Anticommutation bounds for the Kitaev–Ising model on a trivalent cage of 2 triangles, 2 quadrilaterals, 2 pentagons and 4 hexagons

With Pauli matrices X, Y, Z on 16 sites, H is the sum of
ZᵢZⱼ + XᵢXⱼ on i–j = 1–12, 2–3, 4–5, 6–7, 8–9, 10–11, 13–14, 15–16
ZᵢZⱼ + YᵢYⱼ on i–j = 1–4, 2–8, 3–6, 5–13, 7–15, 9–10, 11–12, 14–16
2ZᵢZⱼ on i–j = 1–2, 3–4, 5–6, 7–8, 9–11, 10–16, 12–13, 14–15
Bound its lowest eigenvalue E₀.

Bounds, including those on the stars' eigenvalues, are rounded outwards (lower ones down, upper ones up). Percentages come from the printed bounds.

The 40 terms alone give E₀ ≥ −32×1 − 8×2 = −48. If strings P anticommute in pairs, (Σ cP)² = Σ c². Split H into such groups, and add up their minima:
  X₁X₁₂ + Y₁₁Y₁₂ + 2Z₁₂Z₁₃ ≥ −√6
  X₂X₃ + Y₂Y₈ + 2Z₁Z₂ ≥ −√6
  X₄X₅ + Y₅Y₁₃ + 2Z₅Z₆ ≥ −√6
  Z₆Z₇ + Y₃Y₆ ≥ −√2
  X₆X₇ + Y₇Y₁₅ + 2Z₇Z₈ ≥ −√6
  X₈X₉ + 2Z₉Z₁₁ ≥ −√5
  X₁₀X₁₁ + Y₉Y₁₀ + 2Z₁₀Z₁₆ ≥ −√6
  X₁₃X₁₄ + Y₁₄Y₁₆ + 2Z₁₄Z₁₅ ≥ −√6
  X₁₅X₁₆ + Z₇Z₁₅ ≥ −√2
  Y₁Y₄ + 2Z₃Z₄ ≥ −√5
  the 14 terms left, one by one, ≥ −14
So E₀ ≥ −14×1 − 6×√6 − 2×√2 − 2×√5 ≥ −35.998.

Halving some terms between two groups does better:
  Z₁Z₁₂ + 0.5Y₁₁Y₁₂ ≥ −√1.25
  0.5X₁X₁₂ + Z₁Z₄ ≥ −√1.25
  0.5X₁X₁₂ + 0.5Y₁Y₄ + 2Z₁Z₂ ≥ −√4.5
  Z₂Z₃ + 0.5Y₂Y₈ ≥ −√1.25
  0.5X₂X₃ + Z₂Z₈ ≥ −√1.25
  0.5X₂X₃ + Z₃Z₆ ≥ −√1.25
  Z₄Z₅ + 0.5Y₅Y₁₃ ≥ −√1.25
  0.5X₄X₅ + 0.5Y₁Y₄ + 2Z₃Z₄ ≥ −√4.5
  0.5X₄X₅ + Z₅Z₁₃ ≥ −√1.25
  Z₆Z₇ + 0.5Y₃Y₆ ≥ −√1.25
  0.5X₆X₇ + 0.5Y₃Y₆ + 2Z₅Z₆ ≥ −√4.5
  0.5X₆X₇ + Z₇Z₁₅ ≥ −√1.25
  Z₈Z₉ + 0.5Y₉Y₁₀ ≥ −√1.25
  0.5X₈X₉ + 0.5Y₂Y₈ + 2Z₇Z₈ ≥ −√4.5
  0.5X₈X₉ + 0.5Y₉Y₁₀ + 2Z₉Z₁₁ ≥ −√4.5
  Z₁₀Z₁₁ + 0.5Y₁₁Y₁₂ ≥ −√1.25
  0.5X₁₀X₁₁ + Z₉Z₁₀ ≥ −√1.25
  0.5X₁₀X₁₁ + Z₁₁Z₁₂ ≥ −√1.25
  Z₁₃Z₁₄ + 0.5Y₁₄Y₁₆ ≥ −√1.25
  0.5X₁₃X₁₄ + 0.5Y₅Y₁₃ + 2Z₁₂Z₁₃ ≥ −√4.5
  0.5X₁₃X₁₄ + Z₁₄Z₁₆ ≥ −√1.25
  Z₁₅Z₁₆ + 0.5Y₇Y₁₅ ≥ −√1.25
  0.5X₁₅X₁₆ + 0.5Y₇Y₁₅ + 2Z₁₄Z₁₅ ≥ −√4.5
  0.5X₁₅X₁₆ + 0.5Y₁₄Y₁₆ + 2Z₁₀Z₁₆ ≥ −√4.5
So E₀ ≥ −16×√1.25 − 8×√4.5 ≥ −34.860.

Or split H into stars, each with half of each of one site's bonds. Their lowest eigenvalues are at least −2.159 for {1…16}, so E₀ ≥ −34.544.

From above, take a stabilizer state with Z₁Z₁₂ = Z₂Z₃ = Z₄Z₅ = Z₈Z₉ = Z₁₃Z₁₄ = Z₁₅Z₁₆ = Z₁Z₄ = Z₂Z₈ = Z₃Z₆ = Z₇Z₁₅ = Z₉Z₁₀ = Z₁₁Z₁₂ = Z₁Z₂ = Z₇Z₈ = Z₁₂Z₁₃ = −1. Then Z₃Z₄ = Z₂Z₃·Z₁Z₄·Z₁Z₂ = −1, Z₅Z₆ = Z₂Z₃·Z₄Z₅·Z₁Z₄·Z₃Z₆·Z₁Z₂ = −1, Z₉Z₁₁ = Z₁Z₁₂·Z₈Z₉·Z₂Z₈·Z₁₁Z₁₂·Z₁Z₂ = −1, Z₁₀Z₁₆ = Z₈Z₉·Z₁₅Z₁₆·Z₇Z₁₅·Z₉Z₁₀·Z₇Z₈ = −1, Z₁₄Z₁₅ = Z₁Z₁₂·Z₁₃Z₁₄·Z₂Z₈·Z₇Z₁₅·Z₁Z₂·Z₇Z₈·Z₁₂Z₁₃ = −1, Z₆Z₇ = Z₂Z₃·Z₂Z₈·Z₃Z₆·Z₇Z₈ = +1 (frustrated), Z₁₀Z₁₁ = Z₁Z₁₂·Z₈Z₉·Z₂Z₈·Z₉Z₁₀·Z₁₁Z₁₂·Z₁Z₂ = +1 (frustrated), Z₅Z₁₃ = Z₁Z₁₂·Z₄Z₅·Z₁Z₄·Z₁₂Z₁₃ = +1 (frustrated) and Z₁₄Z₁₆ = Z₁Z₁₂·Z₁₃Z₁₄·Z₁₅Z₁₆·Z₂Z₈·Z₇Z₁₅·Z₁Z₂·Z₇Z₈·Z₁₂Z₁₃ = +1 (frustrated). The other 16 terms average 0, as each anticommutes with one of these (X₁X₁₂ with Z₁Z₄, X₂X₃ with Z₂Z₈, X₄X₅ with Z₁Z₄, X₆X₇ with Z₃Z₆, X₈X₉ with Z₂Z₈, X₁₀X₁₁ with Z₉Z₁₀, X₁₃X₁₄ with Z₁₂Z₁₃, X₁₅X₁₆ with Z₇Z₁₅, …). So E₀ ≤ −8×2 − 12×1 + 4×1 = −24.

A Lanczos vector on 65,536 states certifies E₀ ≤ −25.98830. Relative to that upper bound, the groups are 34% off, the stars 33% and the stabilizer state 7.7%. A moment bound minimizes ⟨H⟩ requiring only ⟨O†O⟩ ≥ 0, for O in the span of 1 and:
  the 48 single Paulis (192 moments after symmetry): E₀ ≥ −42.351, 63% off
  the 40 terms, knowing only which anticommute (Lovász): E₀ ≥ −34.553, 33% off
  the terms, with their true products (375 moments, 0.1 s): E₀ ≥ −30.965, 19% off
  + all strings on a site or bond (2619 moments, 5 s): E₀ ≥ −28.245, 8.7% off

Uncertified means of each type of term:
term | Lovász | last relaxation | a ground state
ZZ on 1–12, 2–3, 4–5, … | −0.952 | −0.610 | −0.504
XX | −0.306 | −0.291 | −0.252
ZZ on 1–4, 2–8, 3–6, … | −0.952 | −0.610 | −0.504
YY | −0.306 | −0.291 | −0.252
ZZ on 1–2, 3–4, 5–6, … | −0.902 | −0.864 | −0.868